Moment hierarchy for a Kitaev–Heisenberg-type model on a three-coordinated trigonal net, K = (1, 1, 1), J = −0.2

Spins 1/2 with Pauli matrices σ = (X, Y, Z) sit on an infinite three-coordinated trigonal net. Its 3D cell has twelve sites (A1 to A12), and A4(0,0,1) is A4 shifted by (0,0,1) cells. Each cell's 18 bonds form three symmetry classes:
class 1, K₁ = 1: x-bonds A1–A4(0,0,1), A6–A9, A7–A11(0,0,−1); y-bonds A2–A3, A5–A8, A10–A12 (making dimers)
class 2, K₂ = 1: z-bonds A1–A2, A3–A4, A5–A6(0,1,0), A7–A10, A8–A9(0,1,−1), A11–A12 (making dimers)
class 3, K₃ = 1: x-bonds A2–A10(1,1,1), A3–A5, A8–A12(1,1,−1); y-bonds A1–A7, A4–A6, A9–A11 (making dimers)
H = Σ K σᵞᵢσᵞⱼ + J Σ σᵢ·σⱼ counts each bond once, with J = −0.2. Here γ is the bond's own axis. Bound the ground-state energy per site, e.

Bounds and proved ranges are rounded outwards (lower ends down, upper ends up). Gaps and percentages come from the printed numbers.

Let k₁, k₂, k₃ be the means of ⟨σᵞσᵞ⟩ over each class and c₁, c₂, c₃ those of ⟨σ·σ⟩ over each class. Then e = 0.5 k₁ + 0.5 k₂ + 0.5 k₃ − 0.1 c₁ − 0.1 c₂ − 0.1 c₃. A symmetry that permutes the bonds' axes permutes X, Y and Z with them, by a rotation that includes time reversal if the permutation is odd. One bond is diagonal in Bell states, with levels −0.4, −1.2, 0.8, 0.8. Term by term, e ≥ −(3/2) × 1.2 = −1.8000.

Any state bounds e from above. These repeat a unit along the given cell vectors, perhaps with commuting or disjoint gates on top, so that interval arithmetic can evaluate them on the infinite lattice.
optimized unit | repeated by | e ≤
twelve unentangled spins | (1,0,0) (0,1,0) (0,0,1) | −0.6 + 10⁻⁶
twelve spins with 18 commuting gates exp(−iθSᶻSᶻ), one a bond, in local axes | (1,0,0) (0,1,0) (0,0,1) | −0.8367
one 12-site cluster | (1,0,0) (0,1,0) (0,0,1) | −0.7872
one 16-site and one 8-site cluster joined by six 4-site gates | (1,0,1) (0,1,1) (0,0,2) | −0.8634

The matrix ⟨P†Q⟩ over any list of operators is positive semidefinite in every state. A ground state averaged over symmetries keeps its energy, so entries can be equated under translations and 12 point operations, and many vanish or coincide by spin symmetries and time reversal. Optimizing over the remaining entries, or moments, is a semidefinite program, whose dual certificate is verified in interval arithmetic. The list is centred on A1, with 1 included, and reach is the sum of an operator's sites' distances from the centre, in bonds. For example, with A1, A4(0,0,1), A2, A7 as sites 0 to 3, the matrix's real part includes
P \ Q | X₀ | X₁ | X₂ | iZ₀Y₂ | iZ₀Y₃
X₀ | 1 | k₁ | ⟨X₀X₂⟩ | ⟨X₀X₂⟩ | k₃
X₁ | k₁ | 1 | ⟨X₁X₂⟩ | 0 | 0
X₂ | ⟨X₀X₂⟩ | ⟨X₁X₂⟩ | 1 | −k₂ | 0
iZ₀Y₂ | ⟨X₀X₂⟩ | 0 | −k₂ | 1 | ⟨Y₂Y₃⟩
iZ₀Y₃ | k₃ | 0 | 0 | ⟨Y₂Y₃⟩ | 1

rung | operators added (how many) | moments | e ≥ | relative gap to −0.8634 | seconds
1 | X, Y, Z to reach 1 (12); H's own bond strings to reach 1 (9) | 17 | −1.0393 | 20% | <0.1
2 | X, Y, Z to reach 2 (30); H's own bond strings to reach 3 (27) | 249 | −1.0393 | 20% | <0.1
3 | other Pauli strings on bonds to reach 3 (54) | 479 | −0.9740 | 13% | 0.1
4 | products of spins two steps apart to reach 2 (81) | 1256 | −0.9570 | 11% | 0.7
5 | three-spin products to reach 3 (243) | 1256 | −0.9342 | 8.2% | 0.8
6 | X, Y, Z to reach 3 (66); other Pauli strings on bonds to reach 5 (126) | 4250 | −0.9257 | 7.2% | 13
Three-spin products live on connected triples.

Starting from rung 5's −0.9342, each group of operators is either dropped or extended by one shell, and the extensions' gains were used to choose rung 6:
operators | e ≥ if dropped | next reach (how many) | moments | e ≥ if extended
X, Y, Z | −0.9342 | 3 (66) | 2683 | −0.9309
H's own bond strings | −0.9342 | 5 (63) | 2429 | −0.9339
other Pauli strings on bonds | −0.9342 | 5 (126) | 2823 | −0.9316
products of spins two steps apart | −0.9360 | not run | – | –
three-spin products | −0.9570 | not run | – | –
Dropping three-spin products costs most, 0.0228 or 32% of that rung's gap. Of the extensions that were run, that of X, Y, Z gains most, 0.0033 or 4.7% of that rung's gap. Adding other Pauli strings on bonds gained 0.0653 at first, but none of that is lost by dropping them now.

Rung 6 raises the −1.8000 found by hand to −0.9257, with a separate certificate that isn't printed. So −0.9257 ≤ e ≤ −0.8634, which is 0.2634 to 0.3257 below the unentangled state's −0.6. Diagonalizing 12 sites with periods (1,0,0) (0,1,0) (0,0,1) gives an uncertified −0.8762. Minimizing and maximizing a mean under rung 5 and e ≤ −0.8634 bounds it too.
symmetry-averaged mean | rung 6, uncertified | best trial state | proved range
k₁ | −0.521 | −0.411 | −0.829 to −0.157
k₂ | −0.542 | −0.648 | −0.866 to −0.122
k₃ | −0.519 | −0.406 | not run
c₁ | 0.482 | 0.694 | not run
c₂ | 0.378 | −0.073 | not run
c₃ | 0.487 | 0.690 | −0.552 to 0.978

At other values of J, rung 5 and a state with commuting gates, its repeating unit and angles chosen afresh for each row, give these bounds, beside some of the rung's uncertified means:
J | e ≥ | e ≤ | relative gap | c₁ | c₂ | c₃
−0.8 | −1.3953 | −1.2489 | 12% | 0.56 | 0.56 | 0.56
−0.6 | −1.2327 | −1.1078 | 11% | 0.53 | 0.53 | 0.53
−0.4 | −1.0788 | −0.9695 | 11% | 0.50 | 0.50 | 0.50
0 | −0.8204 | −0.7204 | 14% | −0.55 | −0.55 | −0.55
0.2 | −1.2533 | −1.1212 | 12% | −1.51 | −1.51 | −1.51
0.6 | −2.1683 | −1.9449 | 11% | −1.53 | −1.53 | −1.53